Quantum bond vibrations in a C₂₂H₁₄ skeleton with one four-membered ring, two five-membered rings and two six-membered rings

In a Su–Schrieffer–Heeger model without Coulomb terms, 22 π electrons in all, each of spin ½, move on 22 carbon atoms, bonded along 1–2–3–4–5–6–7–8–9–10–11–4, 1–22–21–3, 5–10, 8–15–16–17–18–19–20–16, 9–12–13–14–15. The one-electron matrix h has −t on each of the 26 bonds, and each t is the coordinate of its own untruncated oscillator, with the potential (t − 1)²/κ and the quantum ω. In units of an unstrained bond's hopping, κ = 0.5 and ω = 0.2. Enclose the ground energy E, counted from the free oscillators' zero-point energy.

Bounds are rounded outwards (lower ones down, upper ones up), and both terms of a bond's energy are rounded so as to lower it. The tables' gaps come from the printed numbers.

At t = 1, det(x + h) = (x − 1)(x² + x − 1)²(x¹⁷ − x¹⁶ − 22x¹⁵ + 20x¹⁴ + 195x¹³ − 157x¹² − 900x¹¹ + 622x¹⁰ + 2329x⁹ − 1333x⁸ − 3371x⁷ + 1535x⁶ + 2540x⁵ − 880x⁴ − 818x³ + 204x² + 59x − 3). The occupied Hückel levels are −2.567, −2.295, −2.055, −1.815, −1.448, −1.246, −1.000, −0.784, −0.618, −0.618, −0.460, which before rounding give −29.814. A Lewis structure that doubles 1–2, 3–4, 5–6, 7–8, 9–12, 10–11, 13–14, 15–16, 17–18, 19–20, 21–22, at t = 1.5, gives E ≤ −11·2.5 = −27.5.

At any geometry the electrons' energy is at least −tr|X|, with X = h − μ, and tr|X| ≤ tr(A + XA⁻¹X)/2 for every matrix A > 0. That is quadratic in the t's, so H lies above a set of softened harmonic oscillators. For μ = 0 and a diagonal A, each atom adds −A/2. A bond gains −ct², with c the mean of 1/A on its two atoms, and its ground energy is −c/(1 − κc) + (ω/2)(√(1 − κc) − 1).
A = 2, as in McClelland's bound, gives E ≥ −22·1 − 26(0.6667 + 0.0134) = −39.6826. Better, take A = 1.9 on the 14 atoms with two bonds and 2.3 on the eight atoms with three bonds:
nine bonds of type 2–2: c = 10/19, 1 − κc = 14/19, energy −0.7143 − 0.0142
ten bonds of type 2–3: c = 210/437, 1 − κc = 332/437, energy −0.6326 − 0.0129
seven bonds of type 3–3: c = 10/23, 1 − κc = 18/23, energy −0.5556 − 0.0116
So E ≥ −(14·1.9 + 8·2.3)/2 − 9·0.7285 − 10·0.6455 − 7·0.5672 = −39.4819.

From above, relaxing the bonds to t = 1 + κp, with p the bond order, moves the levels to −3.24, −2.93, −2.67, −2.35, −1.90, −1.60, −1.31, −0.99, −0.90, −0.85, −0.59, at an elastic cost of 4.438. From the unrounded levels, that determinant gives E ≤ −34.228, and mixing in states with one phonon and one electron–hole pair gives E ≤ −34.363 (30 ms). The unrounded levels' HOMO–LUMO gap goes from 0.415 to 0.568. The tables give upper minus lower bound relative to the upper bound's gain over Hückel, here 4.549. The choice A = |X|, with μ at the Fermi level, makes the inequality exact at one geometry. At the relaxed one its diagonal is 1.68, 1.63, 1.97, 1.86, 1.85, 1.75, 1.65, 2.01, 2.02, 1.89, 1.42, 1.68, 1.77, 1.69, 1.99, 1.93, 1.62, 1.66, 1.66, 1.62, 1.63, 1.68. The first two rows are worked above, and each later bound is a separate certificate with a full matrix A.
A | E ≥ | gap
a number | −39.6826 | 117%
by number of bonds | −39.4819 | 113%
|X| with every t ≈ 1.29 | −35.935 | 35%
|X| at the relaxed geometry | −35.005 | 14%
optimized (30 ms) | −34.919 | 12%

At the relaxed geometry the comparison potential touches the true one and is convex, so for classical nuclei that geometry is the global minimum (to 10⁻⁶ in energy). The optimized A leaves frequencies of 0.48 to 0.89 times ω. Against the determinant it loses 0.691, 7.9% of that in the potential's minimum and 92.1% in zero-point energy, while the phonon admixture gains 0.135. Uncertified:
bonds | Hückel p | relaxed t | mean t in the lower bound
1–2, 21–22 | 0.74 | 1.39 | 1.37
1–22 | 0.55 | 1.25 | 1.26
2–3, 3–21 | 0.50 | 1.23 | 1.24
3–4 | 0.59 | 1.33 | 1.30
4–5 | 0.38 | 1.17 | 1.16
4–11 | 0.46 | 1.22 | 1.25
5–6 | 0.65 | 1.34 | 1.33
5–10 | 0.41 | 1.20 | 1.21
6–7 | 0.65 | 1.32 | 1.32
7–8 | 0.57 | 1.29 | 1.28
8–9 | 0.50 | 1.25 | 1.25
8–15 | 0.51 | 1.25 | 1.25
9–10 | 0.48 | 1.23 | 1.24
9–12 | 0.61 | 1.31 | 1.29
10–11 | 0.57 | 1.31 | 1.27
12–13 | 0.65 | 1.33 | 1.33
13–14 | 0.67 | 1.33 | 1.32
14–15 | 0.60 | 1.31 | 1.30
15–16 | 0.44 | 1.22 | 1.22
16–17, 16–20 | 0.57 | 1.28 | 1.27
17–18, 19–20 | 0.69 | 1.35 | 1.35
18–19 | 0.61 | 1.30 | 1.28

one change | range of relaxed t | E ≥, relaxed A | E ≥, optimized A | E ≤ | gap
ω = 0.03 | as above | −34.345 | −34.342 | −34.251 | 2.1%
ω = 0.3 | as above | −35.394 | −35.228 | −34.419 | 18%
ω = 0.5 | as above | −36.170 | −35.805 | −34.517 | 27%
ω = 1 | as above | −38.112 | −37.103 | −34.706 | 49%
κ = 0.1 | 1.04 to 1.08 | −30.860 | −30.855 | −30.727 | 14%
κ = 0.2 | 1.07 to 1.15 | −31.899 | −31.883 | −31.638 | 13%
κ = 0.3 | 1.11 to 1.23 | −32.934 | −32.901 | −32.547 | 13%
κ = 1.2 | 1.33 to 2.03 | unstable | −41.926 | −40.746 | 11%
κ = 1.5 | 1.38 to 2.32 | unstable | −44.946 | −43.517 | 10%